Handy–Bessis bounds for the well x⁸ + 0.5x⁶ − 0.1x³

A particle on the whole line has H = ½p² + V, with V = x⁸ + 0.5x⁶ − 0.1x³ and ħ = m = 1. Bound the lowest level, E₀.

Bounds, including derived ones, are rounded outwards (lower ones down, upper ones up). Widths come from the printed numbers.

The lowest state has no node, so μₜ = ∫xᵗψ dx are the moments of a positive measure. For a test function h, (H − E)h = R with
  R = −0.5h″ + (x⁸ + 0.5x⁶ − 0.1x³ − E)h.
At E = E₀, ∫Rψ dx = 0. Taking h = xᵗ gives
  μₜ₊₈ + 0.5μₜ₊₆ − 0.1μₜ₊₃ − Eμₜ − 0.5t(t − 1)μₜ₋₂ = 0
With μ₀ = 1, in terms of E, μ₁, μ₂, μ₃, μ₄, μ₅, μ₆ and μ₇,
  μ₈ = E + 0.1μ₃ − 0.5μ₆
  μ₉ = Eμ₁ + 0.1μ₄ − 0.5μ₇
  μ₁₀ = 1 − 0.5E + Eμ₂ − 0.05μ₃ + 0.1μ₅ + 0.25μ₆
  μ₁₁ = 3μ₁ − 0.5Eμ₁ + Eμ₃ − 0.05μ₄ + 0.1μ₆ + 0.25μ₇

Their Hankel matrix must be positive. For instance,
  μ₆μ₈ − μ₇² = Eμ₆ + 0.1μ₃μ₆ − 0.5μ₆² − μ₇² ≥ 0
Where that fails, some h has R > 0, which the integral above forbids at E₀. At E = 0.5,
  h = x⁴ − 6x² + 9.5
  h″ = 12x² − 12
  R = x¹² − 5.5x¹⁰ + 6.5x⁸ − 0.1x⁷ + 4.75x⁶ + 0.6x⁵ − 0.5x⁴ − 0.95x³ − 3x² + 1.25
R is positive, with minimum 0.19 at x ≈ 0.661. As h > 0 too, the local energy E + R/h exceeds E, and E₀ > 0.5 (Barta).
At E = 0.68,
  h = x⁸ + 100x⁶ + 200x⁴ − 40x³ − 2200x² + 70x + 3160
  h″ = 56x⁶ + 3000x⁴ + 2400x² − 240x − 4400
  R = x¹⁶ + 100.5x¹⁴ + 250x¹² − 40.1x¹¹ − 2100x¹⁰ + 40x⁹ + 2059.32x⁸ + 15x⁷ + 1488x⁶ + 220x⁵ − 1643x⁴ − 288.8x³ + 296x² + 72.4x + 51.2
R is positive, with minimum 28 at x ≈ 0.666. Also h > 0, so E₀ > 0.68.
At E = 1,
  h = x⁶ − 10x⁴ + 36x² − 37
  h″ = 30x⁴ − 120x² + 72
  R = x¹⁴ − 9.5x¹² + 31x¹⁰ − 0.1x⁹ − 19x⁸ + x⁷ − 19.5x⁶ − 3.6x⁵ − 5x⁴ + 3.7x³ + 24x² + 1
R is positive, with minimum 0.99 at x ≈ −1.10. Here h changes sign at x ≈ ±1.30. Kept only where h < 0, so that hR < 0, the test function is a trial state of energy below E, so E₀ < 1.
At E = 0.81,
  h = x⁸ − 5x⁶ − 4x⁴ + 0.4x³ + 53x² − x − 67.4
  h″ = 56x⁶ − 150x⁴ − 48x² + 2.4x + 106
  R = x¹⁶ − 4.5x¹⁴ − 6.5x¹² + 0.3x¹¹ + 51x¹⁰ − 0.3x⁹ − 41.71x⁸ − 0.1x⁷ − 57.69x⁶ − 5.3x⁵ + 78.34x⁴ + 6.416x³ − 18.93x² − 0.39x + 1.594
R is positive, with minimum 0.10 at x ≈ −0.419. Here h changes sign at x ≈ −1.47 and 1.49, so E₀ < 0.81.
The table has the best bounds found as more moments are used, each with an exactly checked h. Diagonalization guides the search for E. The interval's width is relative to the first excitation energy, E₁ − E₀ ≈ 2.18.

moments up to | matrix size | E₀ | width | seconds
x⁸ | 5 | ≥ −0.1 | — | 0.02
x¹⁰ | 6 | ≥ −0.1 | — | 0.02
x¹² | 7 | ≥ 0.59 | — | 0.03
x¹⁴ | 8 | [0.70, 0.94] | 0.11 | 0.04
x¹⁶ | 9 | [0.70, 0.798] | 0.045 | 0.05
x²⁰ | 11 | [0.7575, 0.782] | 0.011 | 0.08
x²⁴ | 13 | [0.7578, 0.7627] | 0.0022 | 0.1
x²⁸ | 15 | [0.76180, 0.7625] | 3.2×10⁻⁴ | 0.2
x³² | 17 | [0.76190, 0.762008] | 5.0×10⁻⁵ | 0.3
x⁴⁰ | 21 | [0.7619720, 0.7619738] | 8.3×10⁻⁷ | 0.5

Any positive factor may multiply both the measure and the test function, which changes the recursion. With moments up to x¹⁴, and factors scaled to the diagonalized state's size:

factor | E₀ | width
exp(−0.5x²) | [0.69, 0.98] | 0.13
exp(−x²) | [0.60, 0.86] | 0.12
exp(−3x²) | [0.716, 1.10] | 0.18
exp(−0.4x⁴) | [0.57, 0.84] | 0.12
exp(−x⁴) | [−96.6, 0.88] | 45
exp(−2x⁴) | ≤ 1.10 | —

None of these factors narrows the interval.

E₀ is concave in the coefficient of x⁸ in V, with slope ⟨x⁸⟩. The same method gives E₀ ≥ 0.750587 at 0.9 and E₀ ≥ 0.772668 at 1.1. The chords to E₀ ≤ 0.7619738 at 1 put ⟨x⁸⟩ in [0.1069, 0.1139], and diagonalization gives 0.1102.

Let E* be the lowest level for V = x⁸ + 0.5x⁶ − 0.05x³. With test functions h,
  R = −0.5h″ + (x⁸ + 0.5x⁶ − 0.05x³ − E)h
  μₜ₊₈ + 0.5μₜ₊₆ − 0.05μₜ₊₃ − Eμₜ − 0.5t(t − 1)μₜ₋₂ = 0
  μ₈ = E + 0.05μ₃ − 0.5μ₆
  μ₉ = Eμ₁ + 0.05μ₄ − 0.5μ₇
  μ₁₀ = 1 − 0.5E + Eμ₂ − 0.025μ₃ + 0.05μ₅ + 0.25μ₆
At E = 0.68,
  h = x⁶ + 3x⁴ − 0.3x³ − 28x² + 0.6x + 40
  h″ = 30x⁴ + 36x² − 1.8x − 56
  R = x¹⁴ + 3.5x¹² − 0.3x¹¹ − 26.5x¹⁰ + 0.4x⁹ + 26x⁸ + 0.15x⁷ + 19.335x⁶ + 1.4x⁵ − 17.07x⁴ − 1.796x³ + 1.04x² + 0.492x + 0.8
R is positive, with minimum 0.12 at x ≈ −0.619. Also h > 0, so E* > 0.68.
At E = 1,
  h = x⁶ − 10x⁴ + 36x² − 37
  h″ = 30x⁴ − 120x² + 72
  R = x¹⁴ − 9.5x¹² + 31x¹⁰ − 0.05x⁹ − 19x⁸ + 0.5x⁷ − 19.5x⁶ − 1.8x⁵ − 5x⁴ + 1.85x³ + 24x² + 1
R is positive, with minimum 1.0 at x = 0. Here h changes sign at x ≈ ±1.30, so E* < 1.
Moments up to x⁴⁰ put E* in [0.7622271, 0.7622290], and E* − E₀ in [0.0002533, 0.0002570].